A lower bound worked in full for MgCH, (3e, 4o)

The model geometry is Cs, with these bond lengths in Å: Mg–C 2.09; C–H 1.13. Angle: H–C–Mg 110°. H is the Coulomb Hamiltonian of 3 electrons in the 4 natural orbitals of a ²A″ CASSCF/cc-pVDZ solution, with 8 inner orbitals (7 a′, 1 a″) kept full.

Orbitals (Cs labels; main atomic weights):
1 (a′): mixed; Mg 3s 46%, C 2p 36%
2 (a″): C 2pπ
3 (a′): mixed; C 2p 53%, Mg 3s 27%
4 (a″): Mg 3pπ

With E_pq = Σ_σ a†_pσ a_qσ, and leaving out the constant energy of the nuclei and inner orbitals, H = Σ h_pq E_pq + ½ Σ (pq|rs)(E_pq E_rs − δ_qr E_ps). The integrals below, rounded to whole millihartrees (mEh), define this finite model, whose lower bounds say nothing about the continuum. Those not related to them by permutation symmetry are zero.
h₁₁ = −842, h₂₂ = −952, h₃₃ = −778, h₄₄ = −535, h₁₃ = 182, h₂₄ = −67
(11|11) = 297, (22|22) = 500, (33|33) = 315, (44|44) = 283, (11|22) = 315, (11|33) = 301, (11|44) = 262, (22|33) = 327, (22|44) = 283, (33|44) = 259
(12|12) = 18, (13|13) = 126, (14|14) = 36, (23|23) = 15, (24|24) = 50, (34|34) = 18
(11|13) = −55, (11|24) = 36, (12|14) = 4, (12|23) = −14, (12|34) = −10, (13|22) = −141, (13|24) = −56, (13|33) = −59, (13|44) = −15, (14|23) = −7, (14|34) = 9, (22|24) = 94, (23|34) = 5, (24|33) = 43, (24|44) = 8

Enclose its lowest doublet energy E by a trial state and a certificate short enough to check.

Energy bounds are rounded outwards (lower ones down, upper ones up), and floors on eigenvalues and the certificate's constant are rounded down. Gaps come from the printed energies.

The determinant Φ with occupations |2100⟩ has E₀ = 2h₁₁ + h₂₂ + (11|11) + 2(11|22) − (12|12) = −1727. These orthogonal functions have its spin:
E₃₁²Φ/2, with coupling to Φ (13|13) = 126, lies −2h₁₁ + 2h₃₃ − (11|11) + (33|33) − 2(11|22) + 2(22|33) + (12|12) − (23|23) = 173 above it
E₃₂E₂₁Φ, with squared norm 2 and coupling to Φ h₁₃ + (11|13) + (12|23) + (13|22) = −28
E₃₁E₄₂Φ, with squared norm 2 and coupling to Φ 2(13|24) − (14|23) = −105
On Φ and these, H − E₀ has the lower triangle [0; 126, 173; −28, 10, 82; −105, −102, 9, 986]. The coefficients 1, −0.5, 0.14, 0.05 give E ≤ −1727 − 93.1918/1.2942 ≤ −1799.00. Full CI, which is numerically exact, gives E ≤ −1804.651, so the correlation energy E₀ − E is 77.651 mEh.

On 3 electrons, H is a sum over pairs of K = (h + h′)/2 + v, where h and h′ act on the pair's two electrons and v is their repulsion. A doublet has on average 1.5 singlet and 1.5 triplet pairs. Each costs at least K's lowest eigenvalue for its spin (the D condition). The normalized pair 11 has 2×(−842)/2 + 297 = −545.0, and 12 has (−842 − 952)/2 + 315 ± 18. Here are K's blocks, as rounded lower triangles, each with a floor on its eigenvalues that was proved by exact elimination.
Singlet 11, 13, 22, 24, 33, 44: [−545.0; 50.9, −383.0; 18.0, −19.8, −452.0; 5.7, −17.0, 85.6, −410.5; 126.0, 45.3, 15.0, 7.1, −463.0; 36.0, 12.7, 50.0, −36.1, 18.0, −252.0] ≥ −638.5
Singlet 12, 14, 23, 34: [−564.0; 6.5, −390.5; −64.0, −66.0, −523.0; −63.0, 85.0, 14.5, −379.5] ≥ −620.0
Triplet 12, 14, 23, 34: [−600.0; −1.5, −462.5; 36.0, 46.0, −553.0; −49.0, 67.0, −4.5, −415.5] ≥ −628.2
Triplet 13, 24: [−635.0; −3.0, −510.5] ≥ −635.1
So E ≥ −1.5×638.5 − 1.5×635.1 = −1910.4, a gap of 136% of the correlation energy.

Holes give the Q condition. The full shell has the Fock elements F₁₁ = −842 + 297 + 2×315 − 18 + 2×301 − 126 + 2×262 − 36 = 1031, F₂₂ = −952 + 500 + 2×315 − 18 + 2×327 − 15 + 2×283 − 50 = 1315, F₃₃ = −778 + 315 + 2×301 − 126 + 2×327 − 15 + 2×259 − 18 = 1152, F₄₄ = −535 + 283 + 2×262 − 36 + 2×283 − 50 + 2×259 − 18 = 1252, F₁₃ = −239 and F₂₄ = 184, and the energy tr(h + F) = 1643. Its 5 holes have −F for h and the same repulsion, and form 4 singlet and 6 triplet pairs.
Singlet 11, 13, 22, 24, 33, 44: [−218.5; 6.7, −118.8; 18.0, −19.8, −157.5; 5.7, −17.0, 67.9, −308.8; 126.0, 1.1, 15.0, 7.1, −261.0; 36.0, 12.7, 50.0, −53.7, 18.0, −343.0] ≥ −411.9
Singlet 12, 14, 23, 34: [−253.5; −6.0, −272.8; −95.3, −66.0, −274.8; −63.0, 53.8, 2.0, −324.0] ≥ −390.9
Triplet 12, 14, 23, 34: [−289.5; −14.0, −344.8; 67.3, 46.0, −304.8; −49.0, 35.8, 8.0, −360.0] ≥ −404.5
Triplet 13, 24: [−370.8; −3.0, −408.8] ≥ −409.1
So E ≥ 1643 − 4×411.9 − 6×409.1 = −2459.2, a gap of 843%.

Subtracting squares first does better. Let γ_pq = ⟨E_pq⟩ and Γ_pq,rs = Σ_στ ⟨a†_pσ a†_qτ a_sτ a_rσ⟩ = Γ_qp,sr = Γ_rs,pq in a real state, so that ⟨H⟩ = Σ h_pq γ_pq + ½ Σ (pr|qs) Γ_pq,rs. ‖B‖² is ⟨B†B⟩ summed over any spin components, and σ_pq = a†_p σ a_q with Pauli's matrices.
s₁ = ‖E₁₃ − 0.97E₂₂ + 0.51E₃₁ + 0.96‖² = 0.9216 + 0.2601γ₁₁ − 0.9215γ₂₂ + γ₃₃ + 2.8992γ₁₃ + 1.2601Γ₁₃,₃₁ + 0.9409Γ₂₂,₂₂ + 1.02Γ₁₁,₃₃ − 2.9294Γ₁₂,₃₂
s₂ = ‖E₂₄ − 0.94E₁₃ − 0.56E₃₁ + 0.2E₄₂‖² = 0.3136γ₁₁ + 0.04γ₂₂ + 0.8836γ₃₃ + γ₄₄ + 1.1972Γ₁₃,₃₁ + 1.04Γ₂₄,₄₂ + 1.0528Γ₁₁,₃₃ − 1.496Γ₁₂,₃₄ − 2.104Γ₁₄,₃₂ + 0.4Γ₂₂,₄₄
s₃ = ‖E₁₂ − 0.48E₂₃ − 0.29E₃₂ + 0.21E₂₁‖² = 0.0441γ₁₁ + 1.0841γ₂₂ + 0.2304γ₃₃ − 0.2016γ₁₃ + 1.0441Γ₁₂,₂₁ + 0.3145Γ₂₃,₃₂ + 0.42Γ₁₁,₂₂ − 0.7816Γ₁₂,₂₃ − 1.0818Γ₁₃,₂₂ + 0.2784Γ₂₂,₃₃
s₄ = ‖σ₂₄ + 0.54σ₃₃‖² = 0.8748γ₃₃ + 3γ₄₄ − 2Γ₂₄,₂₄ − Γ₂₄,₄₂ − 0.8748Γ₃₃,₃₃ − 2.16Γ₂₃,₃₄ − 1.08Γ₂₃,₄₃

In ⟨H⟩ − 54.4s₁ − 50.9s₂ − 11.9s₃ − 7.5s₄, these coefficients change:
constant: −0.9216×54.4 ≥ −50.14
γ₁₁: −842 − 0.2601×54.4 − 0.3136×50.9 − 0.0441×11.9 ≈ −872.64
γ₂₂: −952 + 0.9215×54.4 − 0.04×50.9 − 1.0841×11.9 ≈ −916.81
γ₃₃: −778 − 54.4 − 0.8836×50.9 − 0.2304×11.9 − 0.8748×7.5 ≈ −886.68
γ₄₄: −535 − 50.9 − 3×7.5 = −608.4
γ₁₃: 364 − 2.8992×54.4 + 0.2016×11.9 ≈ 208.68
Γ₁₂,₂₁: 18 − 1.0441×11.9 ≈ 5.58
Γ₁₃,₃₁: 126 − 1.2601×54.4 − 1.1972×50.9 ≈ −3.49
Γ₂₂,₂₂: 250 − 0.9409×54.4 ≈ 198.82
Γ₂₃,₃₂: 15 − 0.3145×11.9 ≈ 11.26
Γ₂₄,₂₄: 283 + 2×7.5 = 298
Γ₂₄,₄₂: 50 − 1.04×50.9 + 7.5 ≈ 4.56
Γ₃₃,₃₃: 157.5 + 0.8748×7.5 ≈ 164.06
Γ₁₁,₂₂: 18 − 0.42×11.9 ≈ 13
Γ₁₁,₃₃: 126 − 1.02×54.4 − 1.0528×50.9 ≈ 16.92
Γ₁₂,₂₃: −28 + 0.7816×11.9 ≈ −18.7
Γ₁₂,₃₂: −282 + 2.9294×54.4 ≈ −122.64
Γ₁₂,₃₄: −112 + 1.496×50.9 ≈ −35.85
Γ₁₃,₂₂: −28 + 1.0818×11.9 ≈ −15.13
Γ₁₄,₃₂: −112 + 2.104×50.9 ≈ −4.91
Γ₂₂,₃₃: 15 − 0.2784×11.9 ≈ 11.69
Γ₂₂,₄₄: 50 − 0.4×50.9 = 29.64
Γ₂₃,₃₄: 10 + 2.16×7.5 = 26.2
Γ₂₃,₄₃: 86 + 1.08×7.5 = 94.1
Sharing each, unrounded, among its equal moments gives new integrals, and a new K.
Singlet 11, 13, 22, 24, 33, 44: [−575.64; −4.00, −582.14; 13.00, −10.70, −519.18; 5.66, −17.00, 85.56, −460.04; 16.92, −9.66, 11.69, 7.07, −558.56; 36.00, 12.73, 29.64, −36.06, 18.00, −325.40] ≥ −588.26
Singlet 12, 14, 23, 34: [−574.15; 6.50, −442.52; −18.50, −12.45, −563.49; −24.93, 46.17, 26.65, −470.54] ≥ −588.26
Triplet 12, 14, 23, 34: [−585.30; −1.50, −514.52; −0.20, −7.55, −586.00; −10.93, 28.17, −0.45, −506.54] ≥ −586.90
Triplet 13, 24: [−575.17; −3.00, −469.17] ≥ −575.26
So E ≥ −50.14 − 1.5×588.26 − 1.5×586.90 = −1812.88, a gap of 11%, and with the short trial state −1812.88 ≤ E ≤ −1799.00.

What each square buys, with the weights optimized afresh each time:
square | E ≥ with those up to it | E ≥ with all but it
s₁ | −1870.1 | −1878.4
s₂ | −1823.2 | −1867.8
s₃ | −1815.5 | −1821.9
s₄ | −1812.9 | −1815.5

A semidefinite program over all squares of aa, a†a† and a†a (DQG) certifies −1807.39 (a gap of 3.5%, in 0.02 s). Adding T1 and T2′, the sums of two squares of cubic operators whose three-electron terms cancel, gives −1804.758 (a gap of 0.14%, in 0.08 s).